Rydberg blockade on a 9×2 array, at detuning Δ = 0.5

18 atoms sit on a square grid of spacing 1:
  1  2
  3  4
  5  6
  7  8
  9 10
 11 12
 13 14
 15 16
 17 18
A radius of 1.6 blockades 41 pairs. No such pair may be doubly excited. In units of half the Rabi frequency, H = −Σ σˣᵢ − Δk on the allowed configurations, where k counts excited atoms and Δ = 0.5. Bound the lowest energy E₀.

Bounds, including those on Hψ/ψ, ⟨k⟩ and the cliques' levels, are rounded outwards (lower ones down, upper ones up). Widths come from the printed bounds.

Keeping the blockade only inside the cliques {1,2,3,4}, {5,6}, {7,8,9,10}, {11,12,13,14}, {15,16,17,18} enlarges the space, which can only lower the energy. Each clique is then a superatom whose drive grows as √size, with lowest level −(0.5 + √(0.25 + 4×4))/2 > −2.266 and −(0.5 + √(0.25 + 4×2))/2 > −1.687, so E₀ ≥ −4×2.266 − 1.687 = −10.751.

Off-diagonal elements are ≤ 0, so E₀ ≥ min Hψ/ψ for any ψ > 0 (Barta). The N(k) configurations with k excitations leave at most F(k) atoms free to be excited. Take ψ = 0.6ᵏ. Then Hψ/ψ (last column) is lowest for an excited set that leaves the most free:
k | N | such a set | its free atoms | F | −k/0.6 − 0.5k − 0.6F ≥
0 | 1 | {} | {1…18} | 18 | −10.8
1 | 18 | {1} | {5…18} | 14 | −10.57
2 | 112 | {1,5} | {9…18} | 10 | −10.34
3 | 280 | {1,5,9} | {13…18} | 6 | −10.1
4 | 240 | {1,5,9,13} | {17,18} | 2 | −9.87
5 | 32 | {1,5,9,13,17} | {} | 0 | −10.84
So this ψ gives E₀ ≥ −10.84. From above, ψ = 0.55ᵏ weights the rows by N×0.3025ᵏ ≈ 1, 5.45, 10.2, 7.75, 2.01, 0.0811. The unrounded weights give ⟨k⟩ ≥ 2.172, so E₀ ≤ −(0.5 + 2/0.55)⟨k⟩ ≤ −8.98.

Now let ψ be any function of k. Barta gives E₀ ≥ −10.23 if every ratio r(k) = ψ(k+1)/ψ(k) has F(k)r(k) ≤ 10.23 − 0.5k − k/r(k−1). Rounding each down:
  r(0) = 10.23/18 → 0.568
  r(1) = (10.23 − 0.5 − 1/0.568)/14 → 0.569
  r(2) = (10.23 − 1 − 2/0.569)/10 → 0.571
  r(3) = (10.23 − 1.5 − 3/0.571)/6 → 0.579
  r(4) = (10.23 − 2 − 4/0.579)/2 → 0.66
and finally 10.23 − 2.5 − 5/0.66 ≈ 0.15 ≥ 0. This is a tridiagonal eigenproblem with squared off-diagonals (k+1)F(k) = 18, 28, 30, 24, 10. Rayleigh's upper bound replaces F(k) by its mean (k+1)N(k+1)/N(k), giving 18, 2²×112/18 ≈ 24.9, 3²×280/112 ≈ 22.5, 4²×240/280 ≈ 13.7, 5²×32/240 ≈ 3.33.

Or each excited atom brings its own factor:
atoms | neighbours | factor | true occupation ≈
1, 2, 17, 18 | 1: {2,3,4} | 0.64 | 0.22
3, 4, 15, 16 | 3: {1,2,4,5,6} | 0.48 | 0.05
5, 6, 13, 14 | 5: {3,4,6,7,8} | 0.64 | 0.17
7, 8, 11, 12 | 7: {5,6,8,9,10} | 0.48 | 0.07
9, 10 | 9: {7,8,10,11,12} | 0.64 | 0.15
Of the 683 configurations, none is worse than the first of these three:
  {3,7,11,15} excited, none free: −2 − 4/0.48 ≥ −10.334
  {1,5,9,13,17} excited, none free: −2.5 − 5/0.64 ≥ −10.313
  none excited, all free: −10×0.64 − 8×0.48 ≥ −10.240
So E₀ ≥ −10.334, against −10.84 with one factor.

Barta's and Rayleigh's bounds, each optimized separately, with parameters counted after symmetry and widths relative to the 6.6768 that driving provably gains below −2.5:
  ψ(k), from the two tridiagonal eigenvalues (5 parameters): [−10.2225, −9.0023], 18%
  a factor per excited atom (5 parameters): [−10.2851, −9.1345], 17%
  × a function of k (9 parameters): [−9.8978, −9.1434], 11%
  × a factor per free atom (13 parameters): [−9.2730, −9.1735], 1.5%
  eigenvector (all 683 configurations): [−9.1769, −9.1768]

Elsewhere ψ(k) gives [−3.73, −3.55] at Δ = −4, [−9.02, −7.98] at Δ = 0, [−14.76, −13.01] at Δ = 2 and [−100.51, −100.16] at Δ = 20. For large Δ the ends approach −5Δ − 10/Δ and −5Δ − 3.33/Δ.